Squares of spin sums for a Heisenberg magnet on a square with a triangular roof

Site i has spin sᵢ and spin vector Sᵢ (ħ = 1). Enclose the lowest eigenvalue E₀ of
  (a) H = S₁·S₂ + S₁·S₄ + 2S₁·S₅ + S₂·S₃ + 2S₂·S₅ + 2S₃·S₄, with all spins 3/2
  (b) H = 2S₁·S₂ + S₁·S₄ + S₁·S₅ + 2S₂·S₃ + S₂·S₅ + 2S₃·S₄, with spin 5/2 on sites 1 and 2; 2 on sites 3, 4 and 5
  (c) H = 3S₁·S₂ + S₁·S₄ + S₁·S₅ + S₂·S₃ + S₂·S₅ + 3S₃·S₄, with spin 7/2 on sites 1, 2, 3 and 4; 1 on site 5

Bounds are rounded outwards (lower ones down, upper ones up). Percentages come from the rounded numbers as printed, and those for product states are rounded up.

(a) Each Sᵢ² is a number, so any diagonal may be added to the matrix of couplings. The diagonal (2, 2, 3, 3, 3) makes it positive semidefinite:
  2H + 2S₁² + 2S₂² + 3S₃² + 3S₄² + 3S₅² = (1/3)(S₂ + 3S₃ + 2S₄)² + (1/3)(2S₁ + 2S₂ + 3S₅)² + (1/3)(−S₁ + S₂ − 2S₄)² + (1/3)(S₁ + S₄)².
So E₀ ≥ −[2·(15/4) + 2·(15/4) + 3·(15/4) + 3·(15/4) + 3·(15/4)]/2 = −195/8 = −24.375. Not every square can vanish:
  (2S₁ + 2S₂ + 3S₅)² ≥ 15/4. With A = S₁ + S₂ and B = S₅ it equals 6(A + B)² − 2A² + 3B², which is least when A + B, A and B have the spins 1/2, 2 and 3/2.
This adds [(1/3)·(15/4)]/2, and E₀ ≥ −95/4 = −23.75.

For an upper bound, take coherent spins in a plane, with sites 1 to 5 at 0°, 120°, 330°, 150°, 240°. Each bond gives its coupling times sᵢsⱼ times a cosine. Leaving out any zeros, ⟨H⟩ = (9/4)·(−1/2) + (9/4)·(−√3/2) + (9/2)·(−1/2) + (9/4)·(−√3/2) + (9/2)·(−1/2) + (9/2)·(−1) = −81/8 − 9√3/4 ≤ −14.0221. For classical vectors of lengths sᵢ the same identity gives H ≥ −117/8, so no product state is more than 4.3% deeper.

To do better, take the state with
  S₅ and S₁ + S₂ (spin 3) coupled to spin 3/2 up, with scalar product −6 and ⟨S₁ᶻ⟩ = ⟨S₂ᶻ⟩ = 6/5, ⟨S₅ᶻ⟩ = −9/10
  the singlet S₃·S₄ = −15/4
In a group of sites at its largest spin p, Sᵢ acts as sᵢ/p times the group's spin, and an inner bond gives sᵢsⱼ. The moments follow from a rule: if spins p and q are coupled to total spin S with Sᶻ = S, the first has the mean z component [S(S+1) + p(p+1) − q(q+1)]/(2S + 2). A bond between separate factors of the state gives ⟨Sᵢᶻ⟩⟨Sⱼᶻ⟩. This gives ⟨H⟩ = 9/4 + 2·(−3) + 2·(−3) + 2·(−15/4) = −69/4 = −17.25.

Hence −23.75 ≤ E₀ ≤ −17.25, a gap of 38% of the trial energy's depth below the spectrum's mean (at 0). Numerically (uncertified) E₀ ≈ −20.0540, so the lower bound has 57% of the slack.

(b) The diagonal (3, 4, 4, 3, 1/2) makes the couplings positive semidefinite:
  2H + 3S₁² + 4S₂² + 4S₃² + 3S₄² + (1/2)S₅² = (1/2)(2S₁ + 2S₂ + S₅)² + (S₁ + S₄)² + 2(S₂ + S₃)² + 2(S₃ + S₄)².
So E₀ ≥ −[3·(35/4) + 4·(35/4) + 4·6 + 3·6 + (1/2)·6]/2 = −425/8 = −53.125. Also
  (2S₁ + 2S₂ + S₅)² ≥ 2. With A = S₁ + S₂ and B = S₅ it equals 2(A + B)² + 2A² − B², which is least when the spins are 1, 1 and 2.
  (S₁ + S₄)² ≥ 3/4, as its spin is at least 1/2.
  (S₂ + S₃)² ≥ 3/4, as its spin is at least 1/2.
This adds [(1/2)·2 + 3/4 + 2·(3/4)]/2, and E₀ ≥ −103/2 = −51.5.

For an upper bound, take coherent spins in a plane, with sites 1 to 5 at 0°, 150°, 330°, 150°, 240°. Then ⟨H⟩ = (25/2)·(−√3/2) + 5·(−√3/2) + 5·(−1/2) + 10·(−1) + 8·(−1) = −41/2 − 35√3/4 ≤ −35.6554. For classical vectors the same identity gives H ≥ −295/8, so no product state is more than 3.5% deeper.

To do better, take the state with
  S₂ + S₄ (spin 9/2) and S₁ + S₃ (spin 9/2) coupled to spin 0, with scalar product −99/4
  S₅ᶻ = 2
This gives ⟨H⟩ = 2·(−275/36) − 55/9 + 2·(−55/9) + 2·(−44/9) = −781/18 ≤ −43.3888.

Hence −51.5 ≤ E₀ ≤ −43.3888, a gap of 19% of the trial energy's depth below the spectrum's mean (at 0). Numerically E₀ ≈ −44.1389, so the lower bound has 91% of the slack.

(c) The diagonal (4, 4, 4, 4, 1) makes the couplings positive semidefinite:
  2H + 4S₁² + 4S₂² + 4S₃² + 4S₄² + S₅² = (S₁ + S₂ + S₅)² + (1/3)(3S₁ + 2S₂ + S₄)² + (1/4)(S₂ + 4S₃ + 3S₄)² + (17/12)(S₂ − S₄)².
So E₀ ≥ −[4·(63/4) + 4·(63/4) + 4·(63/4) + 4·(63/4) + 2]/2 = −127. Also
  (S₂ − S₄)² ≥ 7. With A = S₂ and B = S₄ it equals −(A + B)² + 2A² + 2B², which is least when the spins are 7, 7/2 and 7/2.
This adds [(17/12)·7]/2, and E₀ ≥ −2929/24 ≥ −122.0417.

For an upper bound, take coherent spins in a plane, with sites 1 to 5 at 0°, 180°, 0°, 180°, 300°. Then ⟨H⟩ = (147/4)·(−1) + (49/4)·(−1) + (7/2)·(1/2) + (49/4)·(−1) + (7/2)·(−1/2) + (147/4)·(−1) = −98. For classical vectors the same identity gives H ≥ −197/2, so no product state is more than 0.6% deeper.

To do better, take the state with
  S₁ + S₃ (spin 7) and S₂ + S₄ (spin 7) coupled to spin 0, with scalar product −56
  S₅ᶻ = 1
This gives ⟨H⟩ = 3·(−14) − 14 − 14 + 3·(−14) = −112.

Hence −122.0417 ≤ E₀ ≤ −112, a gap of 9.0% of the trial energy's depth below the spectrum's mean (at 0). Numerically E₀ ≈ −114.2559, so the lower bound has 78% of the slack.